²⁴Ne in Elliott's model with spin–orbit coupling: Casimir bounds

²⁴Ne is modelled as two protons and six neutrons in the sd shell, a finite basis of six oscillator orbitals, outside ¹⁶O. In MeV,
H = −0.02 Q·Q − 0.5 Σl·s,
where Q = Σ √(16π/5) r²Y₂ is Elliott's quadrupole operator within the shell (oscillator length 1), and Σl·s is the spin–orbit coupling. Bound the ground-state energy E.

Bounds are rounded outwards (lower ones down, upper ones up). Gaps come from the printed numbers.

E is at least the sum of the terms' separate minima, which group theory bounds. Q·Q = 4C − 3L(L + 1) ≤ 4C, with the SU(3) Casimir C = λ² + μ² + λμ + 3λ + 3μ. The orbital symmetry is a Young diagram of 8 boxes, with at most four columns (for the four spin–isospin states), the first two holding at least 6. Its greatest C comes from giving its rows to orbitals (n_z, n_x, n_y) in an extreme order, with λ = Σ(n_z − n_x) and μ = Σ(n_x − n_y). For [4 2 2],
4·(2,0,0) + 2·(1,1,0) + 2·(1,0,1) = (12, 2, 2), so (λ, μ) = (10, 0) and C = 130.
Another order gives 4·(2,0,0) + 2·(1,1,0) + 2·(0,2,0) = (10, 6, 0), so (λ, μ) = (4, 6) and C = 106.
The best eight of the eleven diagrams are:
diagram | quanta | (λ, μ) | C | −0.08 C
[4 2 2] | (12, 2, 2) | (10, 0) | 130 | −10.4
[4 2 1 1] | 4·(2,0,0) + 2·(1,1,0) + (1,0,1) + (0,2,0) = (11, 4, 1) | (7, 3) | 109 | −8.72
[3 3 2] | 3·(2,0,0) + 3·(1,1,0) + 2·(1,0,1) = (11, 3, 2) | (8, 1) | 100 | −8
[3 3 1 1] | 3·(2,0,0) + 3·(1,1,0) + (1,0,1) + (0,2,0) = (10, 5, 1) | (5, 4) | 88 | −7.04
[4 1 1 1 1] | 4·(2,0,0) + (1,1,0) + (1,0,1) + (0,2,0) + (0,1,1) = (10, 4, 2) | (6, 2) | 76 | −6.08
[3 2 2 1] | 3·(2,0,0) + 2·(1,1,0) + 2·(1,0,1) + (0,2,0) = (10, 4, 2) | (6, 2) | 76 | −6.08
[3 2 1 1 1] | 3·(2,0,0) + 2·(1,1,0) + (1,0,1) + (0,2,0) + (0,1,1) = (9, 5, 2) | (4, 3) | 58 | −4.64
[2 2 2 2] | 2·(2,0,0) + 2·(1,1,0) + 2·(1,0,1) + 2·(0,2,0) = (8, 6, 2) | (2, 4) | 46 | −3.68

Next, l·s is 1 in d5/2, 0 in s1/2 and −3/2 in d3/2. Filling in that order with protons and with neutrons, Σl·s ≤ [2·1] + [6·1] = 8. Together, E ≥ −10.4 − 0.5·8 = −14.4 MeV.

The density-matrix conditions DQG (⟨O†O⟩ ≥ 0 for O quadratic in the nucleon operators) and T1, T2 (⟨O†O + OO†⟩ ≥ 0 for cubic O), averaged over isospin with ⟨T²⟩ ≥ 6, treat the terms together. The caps Q·Q ≤ 520 and Σl·s ≤ 8 can be added to them. Gaps to the best upper bound are shares of the quadrupole energy's cap, 10.4 MeV, and the relaxations' means are uncertified.
method | bound | gap | ⟨Q·Q⟩ | ⟨Σl·s⟩ | time
separate minima | ≥ −14.40 | 34% | – | – | –
DQG | ≥ −13.64 | 27% | 638.58 | 1.73 | 70 ms
DQG, caps | ≥ −12.84 | 19% | 520.00 | 4.88 | 60 ms
DQG, T1, T2 | ≥ −11.51 | 6.1% | 503.10 | 2.89 | 0.6 s
DQG, T1, T2, caps | ≥ −11.51 | 6.1% | 503.10 | 2.89 | 0.6 s
Hartree–Fock | ≤ −9.73 | – | 438.51 | 1.94 | 0.1 s
diagonalization | ≤ −10.88 | – | 498.13 | 1.84 | 0.3 s

The DQG optimum exceeds Q·Q's cap by 118.58. Adding one cap alone raises its bound to −12.84 for Q·Q, and the other changes nothing to these digits. With T1 and T2, the caps add nothing to these digits. In the best trial state, the terms fall short of their caps by 0.02·(520 − 498.13) ≈ 0.44 MeV (Q·Q) and 0.5·(8 − 1.84) ≈ 3.08 MeV (Σl·s). In all, −11.51 ≤ E ≤ −10.88 MeV, with the lower bound from the row for DQG, T1 and T2, whose own certificate isn't printed. Since no other term can pass its cap, the ground state has ⟨Q·Q⟩ ≥ (10.88 − 0.5·8)/0.02 ≥ 344.